Is there a gap in a qutrit chain with the moves 01 ↔ 10, 11 ↔ 20 and 12 ↔ 21?

Each site of an infinite chain has the states |0⟩, |1⟩, |2⟩, and H = Σhᵢ, where hᵢ acts on 2 consecutive sites as P₁ + P₂ + P₃ + 2P₄, with orthogonal projectors on
P₁: |01⟩ − 2|10⟩
P₂: 2|11⟩ − 3|20⟩
P₃: 2|12⟩ − |21⟩
P₄: |02⟩
Bound Δ, the infimum of the positive spectrum over all finite defects and domain walls between zero-energy states.

All bounds are rounded outwards (lower ones down, upper ones up). The percentage width comes from the printed bounds, as does the percentage after “at least”, which is rounded down.

The moves conserve the count N(1) + 2N(2). Up to period 3, the repeating patterns on which no term acts are 0 and 2.

Upper bounds. H maps a finite defect in such patterns only to other shapes and positions of it, and any positive level among these is at least Δ (z is the Bloch phase per step, tried at ±1). A search of hundreds of defects for low levels gave these examples:
- …000 222… cannot move. On it H = 2.
- …000 1 000… only hops, in steps of 1. On it 5H = 5 − 2z − 2z⁻¹. At z = 1 this is 1/5.

On 3 sites, h₁+h₂ splits the strings on which it acts into connected classes:
001 010 100 (and 1 more with this spectrum): [[1,−2,0], [−2,5,−2], [0,−2,4]]/5, eigenvalues 0, 3/5, 7/5
002 (and 1 more with this spectrum): 2
011 020 101 110 200: [[33,−30,−26,0,0], [−30,175,0,0,0], [−26,0,65,−26,0], [0,0,−26,72,−30], [0,0,0,−30,45]]/65, characteristic polynomial 4225x⁵ − 25350x⁴ + 51324x³ − 42146x² + 13035x − 1152, eigenvalues 0.146, 0.399, 1.03, 1.64, …
012 021 102: [[5,−2,−2], [−2,11,0], [−2,0,14]]/5, characteristic polynomial 25x³ − 150x² + 271x − 134, eigenvalues 0.805, 2.30, 2.90
111 120 201 210: [[40,−30,−30,0], [−30,97,0,−26], [−30,0,58,−26], [0,−26,−26,65]]/65, characteristic polynomial 4225x⁴ − 16900x³ + 21349x² − 8898x + 324, eigenvalues 0.0402, 0.840, 1.16, 1.96
112 121 202 211 220: [[72,−26,−30,0,0], [−26,65,0,−26,0], [−30,0,175,0,0], [0,−26,0,33,−30], [0,0,0,−30,45]]/65, characteristic polynomial 4225x⁵ − 25350x⁴ + 51324x³ − 42146x² + 11955x − 72, eigenvalues 0.00616, 0.626, 1.04, 1.50, …

A short certificate, checked exactly, is M = 0.47{h₁,h₂} + 0.4{h₂,h₃} + 0.13{h₃,h₄} + 0.6{h₁,h₃} + 0.4{h₂,h₄} + {h₁,h₄} + ΣᵢΣ_P aᵢ(P) g(P) Pᵢ ≥ 0, where h = Σg(P) P:
projector | g | a₁, a₂, a₃, a₄ | g − Σa
P₁ | 1 | 0.18, 0.41, 0.24, 0.05 | 0.12
P₂ | 1 | 0.24, 0.27, 0.25, 0.12 | 0.12
P₃ | 1 | 0.18, 0.33, 0.3, 0.07 | 0.12
P₄ | 2 | 0.45, 0.8, 0.43, 0.2 | 0.12
The anticommutators have total weight 1 at each distance up to 3, as in H², and farther terms commute and have products ≥ 0. So the translates of M add up to at most H² − 0.12H, and Δ ≥ 0.12.

Lower bounds. Let εₘ be the least nonzero level of m consecutive terms with open ends. Terms more than 1 apart commute, so their products are ≥ 0, and ‖h‖ ≤ 2. Squaring the block and adding its translates, as Knabe did, then gives Δ ≥ (mεₘ − 2)/(m − 1), which no length below makes positive. More flexibly, a semidefinite program makes Σᵢⱼhᵢhⱼ/(m − |i − j|) − γΣhᵢ/m + Y⊗1 − 1⊗Y ≥ 0 on the block, where Y acts on the excited states of m − 1 terms, within each class of strings that they connect. Over all translates Y cancels and only distant products are missing, so H² ≥ γH and Δ ≥ γ.
m | largest matrix | εₘ ≥ | in the class of | unknowns in Y | γ | seconds
2 | 5 | 0.00615 | 112 | 4 | fails (≈ −1.1) | 0.02
3 | 12 | 0.00632 | 1122 | 54 | 0.199999 | 0.08
4 | 30 | 0.00629 | 11222 | – | not run | 0.02
5 | 76 | 0.00628 | 112222 | – | not run | 0.06
6 | 196 | 0.00627 | 1122222 | – | not run | 0.2

What mattered at m = 3. Each version of that inequality is limited by a worst block state (uncertified), whose products at distance 0, 1, … add up to about the best γ, in units of its energy. With Y = 0 it has 3, 58, 39% of its energy on successive terms, whereas Y forces equal shares.
version | % of its energy in the leading parts of h | products by distance | γ
Y = 0 | P₂: 56, P₄: 26, P₃: 18 | 1.261, −1.869, 0.016 | none
no products beyond distance 1 | P₃: 45, P₁: 22, P₂: 18, P₄: 15 | 1.155, −1.030 | 0.124
full | P₁: 52, P₃: 48 | 1.000, −0.800, ≈0 | 0.199999

So 0.199999 ≤ Δ ≤ 1/5, a width of under 0.001% of the upper bound. The level ε₆ ≤ 0.00628, with ≈0, ≈0, <1, 3, 60, 37% of its energy on successive terms, lies at least 96% below Δ: the ends put it inside the bulk gap.